Weighted clusters for the spin-1/2 Heisenberg model in a field on a 3/8-depleted triangular lattice, J = (0.4, 0.4, 1), h = 1

Spins 1/2 sit on an infinite triangular lattice with 3/8 of its sites removed. Its 2D cell has five sites (A1, A2, B1, B2, C), and B2(−1,0) is B2 shifted by (−1,0) cells. Each cell's seven bonds form three symmetry classes:
class 1, J₁ = 0.4: A1–B2, A1–B2(−1,0), A2–B1, A2–B1(−1,0) (making chains)
class 2, J₂ = 0.4: A1–C, A2–C (making three-site paths)
class 3, J₃ = 1: B1–B2(0,−1) (making dimers)
H = Σ J Sᵢ·Sⱼ − h Σ Sᶻᵢ counts each bond once, with h = 1 and ħ = 1. Bound the ground-state energy per site, e.

Bounds are rounded outwards (lower ones down, upper ones up), and the levels in the term-by-term sum down; a tiny safety margin can shift even round values. Gaps and percentages come from the printed numbers.

Let c₁, c₂, c₃ be the means of ⟨S·S⟩ over each class and m(A), m(B), m(C) those of ⟨Sᶻ⟩ over each letter's sites. Then e = 0.32 c₁ + 0.16 c₂ + 0.2 c₃ − 0.4 m(A) − 0.4 m(B) − 0.2 m(C). Let each bond take the field (5/6)|J| from an A site, (5/9)|J| from a B site and 1.25 |J| from a C site. One bond splits by its total Sᶻ, with levels −0.1 ± √(0.2² + (1/18)²), −8/45, 17/45 in class 1; −19/60, 7/60, −19/60, 31/60 in class 2; −0.75, 0.25, −11/36, 29/36 in class 3. Term by term, e ≥ −(4/5) × 0.3076 − (2/5) × 19/60 − (1/5) × 0.75 > −0.5228.

Any state bounds e from above. These repeat a unit along the given cell vectors, perhaps with commuting or disjoint gates on top, so that interval arithmetic can evaluate them on the infinite lattice.
optimized unit | repeated by | e ≤
ten unentangled spins | (1,0) (0,2) | −0.3669
ten spins with 14 commuting gates exp(−iθSᶻSᶻ), one a bond, in local axes | (1,0) (0,2) | −0.4143
one 16-site and two 2-site clusters | (2,0) (0,2) | −0.4202
one 16-site and two 2-site clusters joined by four 4-site and two 2-site gates | (2,0) (0,2) | −0.4260

For Anderson's cluster bound, spread one cell's total couplings, 1.6 for c₁, 0.8 for c₂, 1 for c₃, −2 for m(A), −2 for m(B) and −1 for m(C), over the matching terms in a cluster, to make an operator W. Averaged over its symmetry copies, ⟨W⟩ = 5e in the ground state, so e ≥ λ/5 for its lowest eigenvalue λ. The weights can be tuned, and other terms added with weights that cancel over equivalent places, since neither changes that average. These are six of 48 clusters tried with tuned weights, each the best trade-off of bound and simplicity in its size range, except IV, picked as a weaker contrast:
I, a class-1 bond with its four neighbours: A1, B2, A1(1,0), B2(−1,0), B1(0,1), C
II, a class-1 bond with its four neighbours and two further sites: A1, B2, A1(1,0), B2(−1,0), B1(0,1), C, C(1,0), A2(0,1)
III, B1 with its three neighbours and six further sites: B1, B2(0,−1), A2, A2(1,0), C, C(1,0), B1(1,0), B1(−1,0), A1(0,−1), A1(1,−1)
IV, a class-3 bond with its four neighbours and four further sites: B1, B2(0,−1), A2, A1(0,−1), A2(1,0), A1(1,−1), C, C(1,0), C(0,−1), C(1,−1)
V, a hexagon with its six neighbours: A1, B2, B1(0,1), A2(0,1), B1(−1,1), B2(−1,0), C, C(0,1), A1(1,0), A1(−1,0), A2(1,1), A2(−1,1)
VI, a hexagon with its six neighbours and two further sites: A1, B2, B1(0,1), A2(0,1), B1(−1,1), B2(−1,0), C, C(0,1), A2, A1(0,1), A1(1,0), A1(−1,0), A2(1,1), A2(−1,1)

The table has certified lower bounds on e, with the number of free weights in brackets. The gap is from a row's best bound to the best trial state's energy, relative to that energy's magnitude, 0.4260.
cluster | sites | bonds by class | equal weights | tuned weights | added pair terms | added three-site terms | gap | seconds
I | 6 | 3+1+1 | −0.4866 | −0.4343 (5) | −0.4338 (13) | −0.4338 (25) | 1.8% | 0.2
II | 8 | 4+2+1 | −0.4734 | −0.4312 (9) | −0.4303 (31) | −0.4302 (98) | 0.99% | 0.4
III | 10 | 6+2+1 | −0.5025 | −0.4287 (5) | −0.4282 (17) | −0.4282 (58) | 0.52% | 1
IV | 10 | 4+4+1 | −0.4329 | none free | none free | none free | 1.6% | 0.2
V | 12 | 8+2+2 | −0.4501 | −0.4275 (2) | −0.4274 (8) | −0.4273 (26) | 0.31% | 3
VI | 14 | 8+4+2 | −0.4363 | −0.4271 (4) | −0.4271 (12) | not run | 0.26% | 8
On VI, tuned weights close 89% of the gap from −0.4363 and added pair terms none. The 8 sites of II beat the 10 of IV by 0.0027.

Number the sites of V from 1 to 12. Each row's terms share its weight evenly.
for | terms | equal weight | mean in a ground state of that W | tuned weight
c₁ | 1–2, 1–6, 3–4, 4–5 | 0.8 | −0.311 | 1.2
c₁ | 2–9, 3–11, 5–12, 6–10 | 0.8 | −0.066 | 0.4
c₂ | 1–7, 4–8 | 0.8 | −0.320 | 0.8
c₃ | 2–3, 5–6 | 1 | −0.498 | 1
m(A) | 1, 4 | −2/3 | −0.025 | −1.9
m(A) | 9, 10, 11, 12 | −4/3 | 0.471 | −0.1
m(B) | 2, 3, 5, 6 | −2 | 0.102 | −2
m(C) | 7, 8 | −1 | 0.379 | −1
Equal weights let m(A) be −0.025 on site 1 but 0.471 on the equivalent site 9. Tuning gives these two terms the weights −0.95 and −0.025, and both means become 0.454 in a mixture of the tuned W's lowest states. For total Sᶻ = 2, 3, 4, 5, 6, W's lowest levels are −2.1237, −2.1341, −2.1375, −1.9282, −1.6500, and no other sector goes below the least of them. With these rounded weights, interval Cholesky factorization proves W ≥ −2.1376, so e ≥ −0.4276. The table's −0.4275 comes from a separate certificate, with the weights tuned to seven decimals.

The best lower bound is the table's entry for VI with tuned weights, whose certificate isn't printed. So −0.4271 ≤ e ≤ −0.4260. Diagonalizing 10 sites with periods (2,0) (0,1) gives an uncertified −0.4268.

Retuning cluster V, without added terms, at other values of h gives these bounds, beside some of its uncertified means:
h | e ≥ | m(A) | m(B) | m(C)
0.25 | −0.2989 | 0.09 | 0.01 | −0.07
0.5 | −0.3115 | 0.17 | 0.03 | 0.04
0.75 | −0.3538 | 0.34 | 0.05 | 0.38
1.25 | −0.5028 | 0.45 | 0.06 | 0.49
1.5 | −0.5871 | 0.46 | 0.31 | 0.50
2 | −0.8301 | 0.50 | 0.50 | 0.50
Used as a trial state at another h, the original ground state has energy e + (−0.4 m(A) − 0.4 m(B) − 0.2 m(C))(h − 1), which can't be below that row's bound. Since e ≤ −0.4260, h = 1.25 gives 0.4 m(A) + 0.4 m(B) + 0.2 m(C) ≤ (−0.5028 + 0.4260)/(−0.25) ≤ 0.308 and h = 0.75 gives 0.4 m(A) + 0.4 m(B) + 0.2 m(C) ≥ (−0.3538 + 0.4260)/0.25 ≥ 0.288.